Where the heavier nuclei go in HeH₅⁶⁺ as a piece of the body-centred cubic lattice

Sites 1–6 are fixed at (0,0,2), (1,1,1), (2,0,0), (2,0,2), (3,1,1) and (4,2,2), in units of 0.9/√3. Arrangement I has He on 1; II has He on 2; III has He on 3; IV has He on 4; V has He on 5; VI has He on 6. The other sites hold protons. An electron in ℝ³ has H = −½Δ − Σ Zᵢ/rᵢ in atomic units, Zᵢ being the 6 charges and rᵢ its distances to them. How do I, II, III, IV, V and VI rank by the ground energy E, and by E + U with the nuclear repulsion U?

Bounds are rounded outwards (lower ones down, upper ones up). Differences and the percentage come from the printed bounds.

First, each one's point group, its repulsion, and the upper bound from an atomic orbital exp(−Zᵢrᵢ) on the best site:
I (C₁): U = 7/0.9 + 4/√1.08 + 3/√2.16 + 3/√2.97 + 1/1.8 + 2/√5.4 is in [16.825016, 16.825017]. Site 1 feels the potential 1/0.9 + 1/1.04 + 1/1.47 + 1/1.72 + 1/2.32 ≈ 3.77, and gives E ≤ −5.62.
II (C₁): U = 9/0.9 + 4/√1.08 + 2/√2.16 + 3/√2.97 + 1/1.8 + 1/√5.4 is in [17.936493, 17.936494]. Site 2 feels the potential 3/0.9 + 1/1.04 + 1/1.72 ≈ 4.88, and gives E ≤ −6.57.
III (C₁): U = 8/0.9 + 4/√1.08 + 3/√2.16 + 2/√2.97 + 2/1.8 + 1/√5.4 is in [17.481092, 17.481093]. Site 3 feels the potential 2/0.9 + 1/1.04 + 1/1.47 + 1/1.8 ≈ 4.42, and gives E ≤ −6.19.
IV (C₁): U = 8/0.9 + 5/√1.08 + 3/√2.16 + 2/√2.97 + 1/1.8 + 1/√5.4 is in [17.887787, 17.887788]. Site 4 feels the potential 2/0.9 + 2/1.04 + 1/1.47 ≈ 4.83, and gives E ≤ −6.55.
V (C₁): U = 9/0.9 + 4/√1.08 + 2/√2.16 + 3/√2.97 + 1/1.8 + 1/√5.4 is in [17.936493, 17.936494]. Site 5 feels the potential 3/0.9 + 1/1.04 + 1/1.72 ≈ 4.88, and gives E ≤ −6.57.
VI (C₁): U = 7/0.9 + 3/√1.08 + 3/√2.16 + 3/√2.97 + 2/1.8 + 2/√5.4 is in [16.418321, 16.418322]. Site 6 feels the potential 1/0.9 + 1/1.47 + 1/1.72 + 1/1.8 + 1/2.32 ≈ 3.36, and gives E ≤ −5.26.

By Lieb's monotonicity theorem, E can't fall if none of the 15 distances shrinks. No matching of equal nuclei does that for any two of I, II, III, IV, V and VI.

Write E = −k²/2. Relative to −½Δ + k²/2, each k/rᵢ has the eigenvalue 1/n on the nth shell of Sturmians (hydrogen orbitals with exponent k) about its site. Raising these to 1/(N+1) past shell N can only strengthen the attraction, and dropping them only weaken it, so finite matrices enclose E (Birman–Schwinger). The table has these enclosures, and how many of the 15 pairs they order.
N | I | II | III | IV | V | VI | by E | by E+U | time
2 | [−7.29, −4.93] | [−7.69, −5.45] | [−7.54, −5.28] | [−7.64, −5.43] | [−7.65, −5.37] | [−7.09, −4.67] | 0 | 0 | 90 ms
4 | [−6.57, −6.28] | [−7.14, −6.84] | [−6.95, −6.66] | [−7.12, −6.87] | [−7.09, −6.82] | [−6.31, −6.08] | 8 | 8 | 0.2 s
6 | [−6.515, −6.449] | [−7.082, −7.012] | [−6.891, −6.825] | [−7.075, −7.015] | [−7.040, −6.973] | [−6.266, −6.215] | 12 | 13 | 0.6 s
8 | [−6.502, −6.473] | [−7.069, −7.039] | [−6.879, −6.849] | [−7.063, −7.036] | [−7.028, −6.997] | [−6.256, −6.233] | 14 | 15 | 4.4 s

N = 8 leaves open II/IV in E. The ground state is invariant under its point group, and the same shells give a floor ρ under the second invariant level. So an invariant Gaussian trial function with variance σ² has Temple's E ≥ ⟨H⟩ − σ²/(ρ − ⟨H⟩).
II: 678 functions (17 s) give E ≤ ⟨H⟩ ≤ −7.0579706 and σ² ≤ 0.000145; with ρ = −4.83, E(II) ≥ −7.0579706 − 0.000145/2.2279706 ≥ −7.058036.
IV: 678 functions (18 s) give E ≤ ⟨H⟩ ≤ −7.0527093 and σ² ≤ 0.000145; with ρ = −4.69, E(IV) ≥ −7.0527093 − 0.000145/2.3627093 ≥ −7.052771.

With the best bounds above, the differences in E are IV − II in [0.00519, 0.00533], V − IV in [0.024, 0.056], III − V in [0.118, 0.179], I − III in [0.347, 0.406] and VI − I in [0.217, 0.269]. So II < IV < V < III < I < VI. The widest enclosure is 3.9% of the least difference between II and VI, 0.8019706. Despite a smaller U, IV binds the electron better than V. The single orbitals wrongly put V below IV. The differences in E + U are I − VI in [0.137, 0.190], III − I in [0.250, 0.310], IV − III in [0.202, 0.233], II − IV in [0.04337, 0.04351] and V − II in [0.029, 0.062]. So VI < I < III < IV < II < V.